Klein–Gordon levels of a spinless particle in the Hulthén potential, from both sides

In the continuum in two dimensions (ħ = c = 1, unit mass), (E − V)²ψ = (1 − ∇²)ψ with V = −0.002/(e^(0.01r) − 1). The less singular solution is taken at r = 0. Bound the lowest positive E for |m| = 1, |m| = 2 and |m| = 3. Errors are relative to the binding energy 1 − E.

Bounds are rounded outwards (lower ones down, upper ones up). Errors come from the printed numbers.

In each sector, and for any φ(r), completing a square gives 1 − ∇² ≥ M = 1 + φ′ + (2|m| + 1)φ/r − φ². A solution needs (E − V)² ≥ M somewhere, and V ≤ 0, so E ≥ inf L with L = V + √M. From above, a trial energy E < 1 is at or above the level once ⟨(E − V)²⟩ ≥ 1 + ⟨p²⟩ in some state, so any reduced radial function u gives E ≤ ⟨V⟩ + √(1 + ⟨p²⟩ − ⟨V²⟩ + ⟨V⟩²). From a simple start, and with coefficients from convex optimization, each step adds the term that does best and can be rounded and proved in interval arithmetic, with near ties going to the shorter formula. A few of the others, picked by rank, are compared with it, using unrounded and uncertified optima. The tables give L at a few radii, the lower bound's error, and the time to round and prove it. Errors are measured from the middle of a validated node count's interval.

Take |m| = 1. As V ≥ −0.2/r, N = ½ + √(1 − 0.04) ≈ 1.479796 gives E ≥ N/√(N² + 0.04) ≥ 0.99098 (12%).
1. With φ = 0.07/r + 0.129, M = 0.1351/r² + 0.36894/r + 0.983359 and L ≥ 0.99164, tightest at r ≈ 7.0 and ∞.
2. Adding 1/(50 + r) removes 84% of the error. That gain would be 99.5% as large with r e^(−0.05r) and 53% with r/(25 + r²). With φ = 0.0203/r + 0.1269 + 0.42/(50 + r), M = 0.04018791/r² + 0.37554786/r + 0.98389639 + 1.242948/(r(50 + r)) − 0.106596/(50 + r) − 0.5964/(50 + r)² and L ≥ 0.991914, tightest at r ≈ 10 and ∞.
3. Adding r e^(−0.02r) removes 97% of the error. That gain would be 99% as large with r/(2500 + r²) and 55% with 1/√r. With φ = 0.0204/r + 0.1265 + 0.369/(50 + r) + 0.0001388r e^(−0.02r), φ′ + 3φ/r = 0.0408/r² + 0.3795/r + 0.738(75 + r)/(r(50 + r)²) + 0.000002776(200 − r)e^(−0.02r) and L ≥ 0.9919639, tightest at r ≈ 4.2 and 17.
4. Adding r/√(400 + r²) removes 70% of the error. That gain would be 81% as large with e^(−0.02r) and 28% with e^(−0.2r). With φ = 0.02022/r + 0.1274 + 0.326/(50 + r) + 0.00017r e^(−0.02r) − 0.0009404r/√(400 + r²), φ′ + 3φ/r = 0.04044/r² + 0.3822/r + 0.652(75 + r)/(r(50 + r)²) + 0.0000034(200 − r)e^(−0.02r) − 0.0009404(1600 + 3r²)/(400 + r²)^(3/2) and L ≥ 0.99196498, tightest at r ≈ 7.8 and 22.
A node count gives 0.9919654499 < E < 0.9919654500.
step | L(3) | L(7.4) | L(14) | L(22) | L(40) | error | time
1 | 0.99327 | 0.99165 | 0.99188 | 0.99208 | 0.99226 | 4.1% | 60 ms
2 | 0.992222 | 0.991933 | 0.991928 | 0.991992 | 0.992125 | 0.64% | 0.2 s
3 | 0.9919651 | 0.9919648 | 0.9919642 | 0.9919649 | 0.9919879 | 0.019% | 0.3 s
4 | 0.99196568 | 0.99196499 | 0.99196527 | 0.99196499 | 0.9919766 | 0.0058% | 0.4 s
u = r^(3/2) e^(−0.14r) has ⟨p²⟩ = 0.0196, ⟨V⟩ ≈ −0.0176905 and ⟨V²⟩ ≈ 0.0004870, so the root is about 1.0096663 and E ≤ 0.991976 (0.13%). u = r^1.48 e^(−0.134r) has ⟨p²⟩ ≈ 0.0184462493, ⟨V⟩ ≈ −0.0171327181 and ⟨V²⟩ ≈ 0.0004606030, so the root is about 1.0090981995 and E ≤ 0.991965482 (0.00040%). The Schrödinger level, near 0.992086 with its rest mass, is too high by about 1.5%.

Take |m| = 2. As V ≥ −0.2/r, N = ½ + √(4 − 0.04) ≈ 2.48997 gives E ≥ N/√(N² + 0.04) ≥ 0.99678 (42%).
1. With φ = 0.3/r + 0.07, M = 1.11/r² + 0.308/r + 0.9951 and L ≥ 0.99754, tightest at r ≈ 24 and ∞.
2. Adding r e^(−0.02r) removes 91% of the error. That gain would be 99% as large with r/(2500 + r²). With φ = 0.14/r + 0.0676 + 0.00048r e^(−0.02r), M = 0.5404/r² + 0.319072/r + 0.99543024 + 0.0027456e^(−0.02r) − 0.000074496r e^(−0.02r) − 0.0000002304r²e^(−0.04r) and L ≥ 0.997711, tightest at r ≈ 19, 48 and ∞.
3. Adding r e^(−0.1r) removes 76% of the error. That gain would be 85% as large with e^(−0.2r). With φ = 0.06/r + 0.0674 + 0.000544r e^(−0.02r) + 0.000913r e^(−0.1r), φ′ + 5φ/r = 0.24/r² + 0.337/r + 0.00001088(300 − r)e^(−0.02r) + 0.0000913(60 − r)e^(−0.1r) and L ≥ 0.9977235, tightest at r ≈ 12, 23 and 44.
A node count gives 0.9977274010 < E < 0.9977274011.
step | L(10) | L(22) | L(36) | L(54) | L(80) | error | time
1 | 0.99932 | 0.99755 | 0.99764 | 0.99780 | 0.99793 | 8.2% | 60 ms
2 | 0.998020 | 0.997714 | 0.997717 | 0.997713 | 0.997765 | 0.72% | 0.2 s
3 | 0.9977267 | 0.9977237 | 0.9977241 | 0.9977262 | 0.9977727 | 0.17% | 0.2 s
u = r^(5/2) e^(−0.08r) has ⟨p²⟩ = 4/625 = 0.0064, ⟨V⟩ ≈ −0.005462274 and ⟨V²⟩ ≈ 0.000039945, so the root is about 1.003189858 and E ≤ 0.99772759 (0.0083%). u = r^2.48 e^(−0.079r) has ⟨p²⟩ ≈ 0.0063421697, ⟨V⟩ ≈ −0.0054336064 and ⟨V²⟩ ≈ 0.0000396412, so the root is about 1.0031610302 and E ≤ 0.997727424 (0.0010%).

Take |m| = 3. As V ≥ −0.2/r, N = ½ + √(9 − 0.04) ≈ 3.49333 gives E ≥ N/√(N² + 0.04) ≥ 0.998365 (117%).
1. With φ = 0.9/r + 0.041, M = 4.59/r² + 0.2132/r + 0.998319 and L ≥ 0.999123, tightest at r ≈ 51.
2. Adding r e^(−0.01r) removes 92% of the error. That gain would be 99.6% as large with r/(10000 + r²). With φ = 0.4/r + 0.039 + 0.000312r e^(−0.01r), M = 2.24/r² + 0.2418/r + 0.998479 + 0.0022464e^(−0.01r) − 0.000027456r e^(−0.01r) − 0.000000097344r²e^(−0.02r) and L ≥ 0.9992383, tightest at r ≈ 44, 100 and ∞.
3. Adding r e^(−0.05r) removes 82% of the error. That gain would be 98% as large with e^(−0.1r). With φ = 0.14/r + 0.037 + 0.0004132r e^(−0.01r) + 0.000852r e^(−0.05r), φ′ + 7φ/r = 0.84/r² + 0.259/r + 0.000004132(800 − r)e^(−0.01r) + 0.0000426(160 − r)e^(−0.05r) and L ≥ 0.999246, tightest at r ≈ 51 and 100.
A node count gives 0.9992476656 < E < 0.9992476657.
step | L(30) | L(46) | L(70) | L(100) | error | time
1 | 0.999532 | 0.999134 | 0.999177 | 0.999291 | 17% | 60 ms
2 | 0.9992878 | 0.9992387 | 0.9992434 | 0.9992388 | 1.2% | 0.1 s
3 | 0.9992516 | 0.9992463 | 0.9992474 | 0.9992461 | 0.22% | 0.2 s
u = r^(7/2) e^(−0.055r) has ⟨p²⟩ = 0.003025, ⟨V⟩ ≈ −0.002262604 and ⟨V²⟩ ≈ 0.000006675, so the root is about 1.001510581 and E ≤ 0.99924798 (0.042%). u = r^3.39 e^(−0.0534r) has ⟨p²⟩ ≈ 0.0030401388, ⟨V⟩ ≈ −0.0022703688 and ⟨V²⟩ ≈ 0.0000067780, so the root is about 1.0015181054 and E ≤ 0.999247737 (0.0095%).

Without the node counts, the best bounds above put the steps from one of these levels to the next between 0.0057580 and 0.0057625, and between 0.0015185 and 0.0015243.